Power iteration with two-sided bounds for the five-state quantum Potts model on an open chain of three sites

The bonds ⟨ij⟩ are 1–2, 2–3. Each site has one of five colours. A bond with equal colours has energy J, and each change of one site's colour has amplitude −h. Enclose the lowest eigenvalue E₀ for
  (a) J = 3; h = 1
  (b) J = −1; h = 1

Bounds are rounded outwards (lower ones down, upper ones up). Percentages come from the rounded numbers as printed.

(a) No off-diagonal element is positive, so by Perron–Frobenius some ground state is nonnegative and has every symmetry. Up to the site permutation (1 3), and renaming the colours, the amplitudes (with their weights) are ψ₁ on AAA (5), ψ₂ on AAB (40), ψ₃ on ABA (20), ψ₄ on ABC (60). The weight w counts the configurations that share an amplitude. H is symmetric for the squared norm Σ wψ², and ⟨H⟩ = Σ wψ(Hψ)/Σ wψ². On the amplitudes, H acts as
  (Hψ)₁ = 6ψ₁ − 8ψ₂ − 4ψ₃
  (Hψ)₂ = −ψ₁ − ψ₂ − ψ₃ − 6ψ₄
  (Hψ)₃ = −ψ₁ − 2ψ₂ − 3ψ₃ − 6ψ₄
  (Hψ)₄ = −4ψ₂ − 2ψ₃ − 6ψ₄

For any positive ψ, E₀ lies between the least and the greatest ratio Hψ/ψ (Collatz–Wielandt), taken entry by entry. A well-chosen constant minus H amplifies the ground state. Apply 4 − H repeatedly, removing common factors. Each row gives valid bounds, rounded outwards, with the first entry that sets each, and the best are kept:
ψ | Hψ | least ratio | greatest ratio
(1, 1, 1, 1) | (−6, −9, −12, −12) | −12.0000 (ψ₃) | −6.0000 (ψ₁)
(10, 13, 16, 16) | (−108, −135, −180, −180) | −11.2500 (ψ₃) | −10.3846 (ψ₂)
(148, 187, 244, 244) | (−1584, −2043, −2718, −2700) | −11.1394 (ψ₃) | −10.7027 (ψ₁)
The last ψ has ⟨H⟩ = −69245640/6271160 ≤ −11.0419.

Hence −11.1394 ≤ E₀ ≤ −11.0419, a gap of 0.88% of the trial energy's depth below the best unsymmetrized configuration (at 0). Numerically (uncertified) E₀ ≈ −11.0425, so the lower bound has over 99% of the slack.

(b) Now
  (Hψ)₁ = −2ψ₁ − 8ψ₂ − 4ψ₃
  (Hψ)₂ = −ψ₁ − 5ψ₂ − ψ₃ − 6ψ₄
  (Hψ)₃ = −ψ₁ − 2ψ₂ − 3ψ₃ − 6ψ₄
  (Hψ)₄ = −4ψ₂ − 2ψ₃ − 6ψ₄

Apply −2 − H repeatedly:
ψ | Hψ | least ratio | greatest ratio
(1, 1, 1, 1) | (−14, −13, −12, −12) | −14.0000 (ψ₁) | −12.0000 (ψ₃)
(12, 11, 10, 10) | (−152, −137, −124, −124) | −12.6667 (ψ₁) | −12.4000 (ψ₃)
(128, 115, 104, 104) | (−1592, −1431, −1294, −1292) | −12.4435 (ψ₂) | −12.4230 (ψ₄)
The last ψ has ⟨H⟩ = (−1018880 − 6582600 − 2691520 − 8062080)/(81920 + 529000 + 216320 + 648960) ≤ −12.4340.

Hence −12.4435 ≤ E₀ ≤ −12.4340, a gap of 0.091% of the trial energy's depth below the best unsymmetrized configuration (at −2). Numerically E₀ ≈ −12.43401, so the lower bound has over 99% of the slack.